Quantum bond vibrations in a C₉H₉⁺ skeleton with one five-membered ring

In a Su–Schrieffer–Heeger model without Coulomb terms, 8 π electrons in all, each of spin ½, move on 9 carbon atoms, bonded along 1–2–3–4–5–6–7–3, 6–8–9. The one-electron matrix h has −t on each of the 9 bonds, and each t is the coordinate of its own untruncated oscillator, with the potential (t − 1)²/κ and the quantum ω. In units of an unstrained bond's hopping, κ = 0.6 and ω = 0.05. Enclose the ground energy E, counted from the free oscillators' zero-point energy.

Bounds are rounded outwards (lower ones down, upper ones up), and both terms of a bond's energy are rounded so as to lower it. The tables' gaps come from the printed numbers.

At t = 1, det(x + h) = (x − 1)(x + 1)(x + 2)(x³ − 3x + 1)(x³ − 2x² − x + 1). The occupied Hückel levels are −2.247, −1.532, −1.000, −0.555, which give −10.668. A Lewis structure that doubles 2–3, 4–5, 6–7, 8–9, at t = 1.6, gives E ≤ −4·2.6 = −10.4.

At any geometry the electrons' energy is at least −tr|X| − μ, with X = h − μ, and tr|X| ≤ tr(A + XA⁻¹X)/2 for every matrix A > 0. That is quadratic in the t's, so H lies above a set of softened harmonic oscillators. For μ = 0 and a diagonal A, each atom adds −A/2. A bond gains −ct², with c the mean of 1/A on its two atoms, and its ground energy is −c/(1 − κc) + (ω/2)(√(1 − κc) − 1).
A = 2, as in McClelland's bound, gives E ≥ −9·1 − 9(0.7143 + 0.0041) = −15.4656. Better, take A = 1.5 on the two atoms with one bond, 2 on the five atoms with two bonds and 2.4 on the two atoms with three bonds:
two bonds of type 1–2: c = 7/12, 1 − κc = 13/20, energy −0.8975 − 0.0049
one bond of type 2–2: c = 1/2, 1 − κc = 7/10, energy −0.7143 − 0.0041
six bonds of type 2–3: c = 11/24, 1 − κc = 29/40, energy −0.6322 − 0.0038
So E ≥ −(2·1.5 + 5·2 + 2·2.4)/2 − 2·0.9024 − 1·0.7184 − 6·0.636 = −15.2392.

From above, relaxing the bonds to t = 1 + κp, with p the bond order, moves the levels to −2.97, −2.07, −1.51, −0.92, at an elastic cost of 2.159. From the unrounded levels, that determinant gives E ≤ −12.783, and mixing in states with one phonon and one electron–hole pair gives E ≤ −12.803 (30 ms). The unrounded levels' HOMO–LUMO gap goes from 0.208 to 0.550. The tables give upper minus lower bound relative to the upper bound's gain over Hückel, here 2.135. The choice A = |X|, with μ at the Fermi level, makes the inequality exact at one geometry. At the relaxed one its diagonal is 1.35, 1.90, 1.99, 1.73, 1.73, 1.99, 1.66, 1.90, 1.35. The first two rows are worked above, and the last bound is a separate certificate with a full matrix A.
A | E ≥ | gap
a number | −15.4656 | 125%
by number of bonds | −15.2392 | 114%
|X| with every t ≈ 1.35 | no bound: the oscillators are unstable | undefined
|X| at the relaxed geometry | no bound: the oscillators are unstable | undefined
optimized (70 ms) | −12.906 | 4.8%

The optimized A leaves frequencies of 0.11, 0.23, 0.46, 0.48, 0.62, 0.66, 0.78, 0.81, 0.83 times ω. Against the determinant it loses 0.123, 17% of that in the potential's minimum and 83% in zero-point energy, while the phonon admixture gains 0.020. Uncertified:
bonds | Hückel p | relaxed t | mean t in the lower bound
1–2, 8–9 | 0.75 | 1.48 | 1.48
2–3, 6–8 | 0.56 | 1.32 | 1.31
3–4, 5–6 | 0.32 | 1.14 | 1.19
3–7, 6–7 | 0.61 | 1.38 | 1.35
4–5 | 0.88 | 1.56 | 1.50

one change | range of relaxed t | E ≥, relaxed A | E ≥, optimized A | E ≤ | gap
ω = 0.03 | as above | unstable | −12.865 | −12.795 | 3.3%
ω = 0.3 | as above | unstable | −13.332 | −12.877 | 21%
ω = 0.5 | as above | unstable | −13.613 | −12.921 | 31%
ω = 1 | as above | unstable | −14.212 | −13.005 | 52%
κ = 0.1 | 1.03 to 1.09 | −11.042 | −11.041 | −11.018 | 6.6%
κ = 0.2 | 1.06 to 1.18 | −11.414 | −11.412 | −11.371 | 5.8%
κ = 0.3 | 1.08 to 1.27 | −11.787 | −11.782 | −11.726 | 5.3%
κ = 1.2 | 1.22 to 2.15 | unstable | −15.249 | −15.004 | 5.7%
κ = 1.5 | 1.24 to 2.45 | unstable | −16.453 | −16.123 | 6.0%